Gap of a frustration-free condensate with 4 modes

N bosons with annihilators a, b, c, d have the Hamiltonian H/N, where H = B₁†B₁ + B₂†B₂ + B₃†B₃ + B₄†B₄ + B₅†B₅ + B₆†B₆ + B₇†B₇ and
B₁ = a² − ab
B₂ = a² − b²
B₃ = ab − b²
B₄ = ac − bc
B₅ = ad − bd
B₆ = ad − 2c²
B₇ = bd − 2c²
Bound the least nonzero level Δ as N → ∞.

H is a sum of positive terms hᵢⱼ, one for each pair of particles. On monomials in the creation operators it acts by differentiation, and is an integer matrix. It conserves n(c) + 2n(d). Two particles: H = [[4,−1,−2], [−2,2,−2], [−2,−1,4]] on a²,ab,b²; H = [[1,−1], [−1,1]] on ac,bc; H = [[2,−1,−4], [−1,2,−4], [−2,−2,16]] on ad,bd,c²; and H = 0 on any other pair. So a pair term has norm 17.

Upper bounds. A condensate φ on which every B vanishes has zero energy. Move one boson to an eigenvector of the weighted sum of ∇B∇Bᵀ/|φ|². That state is an eigenstate of H/N up to an error of order 1/√N, so each nonzero eigenvalue x is at least Δ. A search for condensates with low x gave these examples. By amplitudes a:b:c:d,
0:0:0:1 has [[2,−1,0,0], [−1,2,0,0], [0,0,0,0], [0,0,0,0]], x²(x − 1)(x − 3) = 0, so Δ ≤ 1.
1:1:0:0 has [[3,−3,0,0], [−3,3,0,0], [0,0,0,0], [0,0,0,1]], x²(x − 1)(x − 6) = 0, so Δ ≤ 1.
18:18:3:1 has [[1955,−1954,−12,18], [−1954,1955,−12,18], [−12,−12,288,−432], [18,18,−432,648]]/658, x²(658x − 937)(658x − 3909) = 0, so Δ ≤ 937/658.
1:1:1:2 has [[15,−11,−8,2], [−11,15,−8,2], [−8,−8,32,−8], [2,2,−8,2]]/7, x²(7x − 26)(7x − 38) = 0, so Δ ≤ 26/7.
1:1:2:8 has [[69,−37,−32,4], [−37,69,−32,4], [−32,−32,64,−8], [4,4,−8,1]]/35, x²(35x − 97)(35x − 106) = 0, so Δ ≤ 97/35.

Lower bounds. H² sums products of pair terms that coincide (≥ 0), share one particle (T) or are disjoint (R ≥ 0). If T + tR ≥ κH for n particles and some fixed t, averaging over the n-subsets of N particles gives T + tR(n − 3)/(N − 3) ≥ κH(N − 2)/(n − 2). For large N the left side is at most H², so Δ ≥ κ/(n − 2). For n = 3, κ is the least generalized eigenvalue away from the zero mode. On the classes of connected states on which H acts:
a³,a²b,ab²,b³: H = [[12,−2,−2,0], [−6,8,−4,−6], [−6,−4,8,−6], [0,−2,−2,12]], T = [[102,−24,−18,24], [−72,66,−24,−54], [−54,−24,66,−72], [24,−18,−24,102]], (κ − 6)(κ − 8)(2κ − 21) = 0, κ = 6
a²c,abc,b²c: H = [[6,−2,−2], [−4,4,−4], [−2,−2,6]], T = [[22,−10,−2], [−20,20,−20], [−2,−10,22]], (κ − 3)(κ − 5) = 0, κ = 3
a²d,abd,ac²,b²d,bc²: H = [[8,−2,−4,−2,0], [−4,6,−4,−4,−4], [−4,−2,18,0,−2], [−2,−2,0,8,−4], [0,−2,−2,−4,18]], T = [[44,−16,−28,−10,24], [−32,34,−4,−32,−4], [−28,−2,76,24,−60], [−10,−16,24,44,−28], [24,−2,−60,−28,76]], (κ − 1)(5κ − 33)(23κ² − 253κ + 580) = 0, κ = 1
acd,bcd,c³: H = [[3,−2,−12], [−2,3,−12], [−2,−2,48]], T = [[22,10,−384], [10,22,−384], [−64,−64,1536]], (5κ − 12)(κ − 32) = 0, κ = 12/5
ad²,bd²,c²d: H = [[4,−2,−4], [−2,4,−4], [−4,−4,16]], T = [[10,−8,−4], [−8,10,−4], [−4,−4,16]], (κ − 1)(κ − 3) = 0, κ = 1
So Δ ≥ 1.

Lower bounds on Δ as n grows. Knabe's version uses only the n-particle gap ε and the pair term's norm, and the other columns are κ/(n − 2):
n | largest matrix | gap ε of H ≥ | Knabe (ε − 17)/(n − 2) | t = 0 | t = 1 | t = 100 | seconds
3 | 5 | 5 | none | 1 | 1 | 1 | 0.05
4 | 7 | 8 | none | 1 | 1 | 1 | 0.06
5 | 9 | 11 | none | 1 | 1 | 1 | 0.08
7 | 15 | 17 | none | 1 | 1 | 1 | 0.1
10 | 26 | 25 | 1 | 1 | 1 | 1 | 0.2
15 | 51 | 30 | 1 | 1 | 1 | 1 | 0.8
25 | 126 | 40 | 1 | 1 | 1 | 1 | 12

So Δ = 1 exactly. A worst state (uncertified) at n = 25, t = 100 has mean composition 47:47:3:3%, against 50:50:0:0% for the nearest tied best condensate above.